Pairing of 16 active electrons in shells of a circular disc: quasi-spin bounds

Above nine frozen levels, the model keeps six levels at ε = 0, 1.8, 2.2, 2.6, 4.5, 4.6 (in model units), with room for Ω = 2, 2, 2, 2, 2, 2 time-reversed pairs. All 16 electrons are paired (seniority 0). With p_j pairs in level j, and S₊ = Σ S_j₊ creating a pair in any state,
H = 3.6 p₂ + 4.4 p₃ + 5.2 p₄ + 9 p₅ + 9.2 p₆ − G S₊S₋, G = 2.
Bound the lowest energy E in this sector.

Bounds are rounded outwards (lower ones down, upper ones up), and the terms that go into them to the safe side. Gaps come from the printed numbers, unless stated otherwise.

The levels are quasi-spins 1, 1, 1, 1, 1, 1, with S_j₊S_j₋ = p_j(Ω_j − p_j + 1). The Fermi sea p = (2, 2, 2, 2, 0, 0) gives E ≤ 26.4 − 2·(2·1 + 2·1 + 2·1 + 2·1) = 10.4. The total quasi-spin is ≤ 6, so its Casimir gives S₊S₋ ≤ 8·5 = 40 and E ≥ 26.4 − 2·40 = −53.6. The state φ that attains 40 fills each level to 2/3, and has energy (2/3)·62.8 − 80 ≤ −38.1.

Cauchy–Schwarz. Here the hole ordering S₊S₋ = S₋S₊ + 4 does better. With weights w = 0.135, 0.154, 0.158, 0.164, 0.194, 0.195 of sum 1, S₋S₊ ≤ Σ S_j₋S_j₊/w_j, so H ≥ Σ f_j(p_j) − 8 with convex f_j:
f₁ = −(2/0.135)(p + 1)(2 − p), increments 0, 29.6
f₂ = 3.6 p − (2/0.154)(p + 1)(2 − p), increments 3.6, 29.6
f₃ = 4.4 p − (2/0.158)(p + 1)(2 − p), increments 4.4, 29.7
f₄ = 5.2 p − (2/0.164)(p + 1)(2 − p), increments 5.2, 29.6
f₅ = 9 p − (2/0.194)(p + 1)(2 − p), increments 9.0, 29.6
f₆ = 9.2 p − (2/0.195)(p + 1)(2 − p), increments 9.2, 29.7
The 8 smallest increments end at 29.6 (next: 29.6) and give p = (1, 2, 1, 2, 1, 1), so E ≥ −29.63 + 7.2 − 20.92 + 10.4 − 11.62 − 11.32 − 8 ≥ −63.9.

Schur complement. The state φ draws 8 of 12 places without replacement, so its energy variance is (8·4/11)·[450/12 − (62.8/12)²] ≤ 29.42. Orthogonal to φ the quasi-spin is ≤ 5, so S₊S₋ ≤ 7·4 and H ≥ 26.4 − 2·28 = −29.6. With φ's energy rounded down, the lower root of (−38.14 − E)(−29.6 − E) = 29.42 gives E ≥ −40.78.

Two-level pieces. Write H as a sum of five pieces, each with one step of the spectrum and a share of G, so that E is at least the sum of their minima. With q pairs above level k, a piece is tridiagonal in q, for two quasi-spins that Perron–Frobenius makes maximal.
k | piece | quasi-spins | q | lowest ≥
1 | 3.6 q − 0.58 S₊S₋ | 1, 5 | 6 to 8 | 0.160
2 | 0.8 q − 0.18 S₊S₋ | 2, 4 | 4 to 8 | −3.115
3 | 0.8 q − 0.2 S₊S₋ | 3, 3 | 2 to 6 | −4.994
4 | 3.8 q − 1 S₊S₋ | 4, 2 | 0 to 4 | −30.675
5 | 0.2 q − 0.04 S₊S₋ | 5, 1 | 0 to 2 | −1.371
Piece 1 has diagonal (3.04, 7.8, 14.88) and off-diagonal −0.58·(√56, √48). Shifted by −0.160, its pivots are 2.88, 1.10, 0.026 > 0.
Piece 2 has diagonal (−1.12, −0.68, 0.48, 2.36, 4.96) and off-diagonal −0.18·(√80, √108, √84, √32). Shifted by 3.115, its pivots are 2.00, 1.14, 0.514, 0.181, 2.3 > 0.
Piece 5 has diagonal (−0.96, −1, −0.88) and off-diagonal −0.04·(√48, √56). Shifted by 1.371, its pivots are 0.411, 0.184, 0.0044 > 0.
Summing all five, E ≥ −40.00.

Barta. No off-diagonal element of H is positive, so E is at least the least local energy Hψ/ψ of any ψ > 0. With the amplitude Π x_j^p_j on each placement of the 8 pairs, Hψ/ψ = Σ 2ε_j p_j − G[8 + (Σ p_j/x_j)(Σ (Ω_j − p_j) x_j)]. For x = 1, 0.877, 0.8496, 0.8231, 0.6915, 0.6915, the five lowest of the 90 fillings p and the highest are
(0, 0, 2, 2, 2, 2): 55.6 − 2·(8 + 10.56842·3.754) ≥ −39.748
(2, 0, 2, 0, 2, 2): 45.2 − 2·(8 + 10.1386·3.4002) ≥ −39.747
(2, 0, 0, 2, 2, 2): 46.8 − 2·(8 + 10.2144·3.4532) ≥ −39.745
(2, 2, 2, 2, 0, 0): 26.4 − 2·(8 + 9.0644·2.766) ≥ −39.745
(2, 0, 1, 1, 2, 2): 46 − 2·(8 + 10.1765·3.4267) ≥ −39.744
(0, 2, 2, 2, 0, 2): 44.8 − 2·(8 + 9.95666·3.383) ≥ −38.567
So E ≥ −39.748.

The projected BCS state (S₁₊ + 0.87 S₂₊ + 0.84 S₃₊ + 0.81 S₄₊ + 0.69 S₅₊ + 0.68 S₆₊)⁸|0⟩/8! has a squared norm of about 18.0, the t⁸ coefficient of (1 + t)² (1 + 0.7569 t)² (1 + 0.7056 t)² (1 + 0.6561 t)² (1 + 0.4761 t)² (1 + 0.4624 t)². It has ⟨p⟩ ≈ 1.53, 1.41, 1.38, 1.34, 1.18, 1.16 and, from unrounded values, Σ 2ε_j⟨p_j⟩ ≤ 39.4412 and ⟨S₊S₋⟩ ≥ 39.39161, so E ≤ 39.4412 − 2·39.39161 ≤ −39.342. Barta's least and greatest local energies Hψ/ψ for a converged ψ > 0 (90 components, 30 ms) give −39.343 ≤ E ≤ −39.342, with ⟨p⟩ ≈ 1.53, 1.41, 1.38, 1.34, 1.18, 1.17. That upper bound is a gain of 49.742 on the sea, which this projected state matches to these digits.

The column G = 2 gives the gap from each lower bound above to −39.342, as a share of that gain. The other two use their own gains, and retuned, unrounded bounds.
method | G = 0.5 | G = 2 | G = 8 | time
Casimir | 216% | 29% | 6.3% | <1 ms
Cauchy–Schwarz | 109% | 49% | 40% | 30 ms
Schur | 146% | 2.9% | 0.024% | 1 ms
two-level pieces | 26% | 1.3% | 0.072% | 0.2 s
Barta | 25% | 0.82% | 0.041% | 40 ms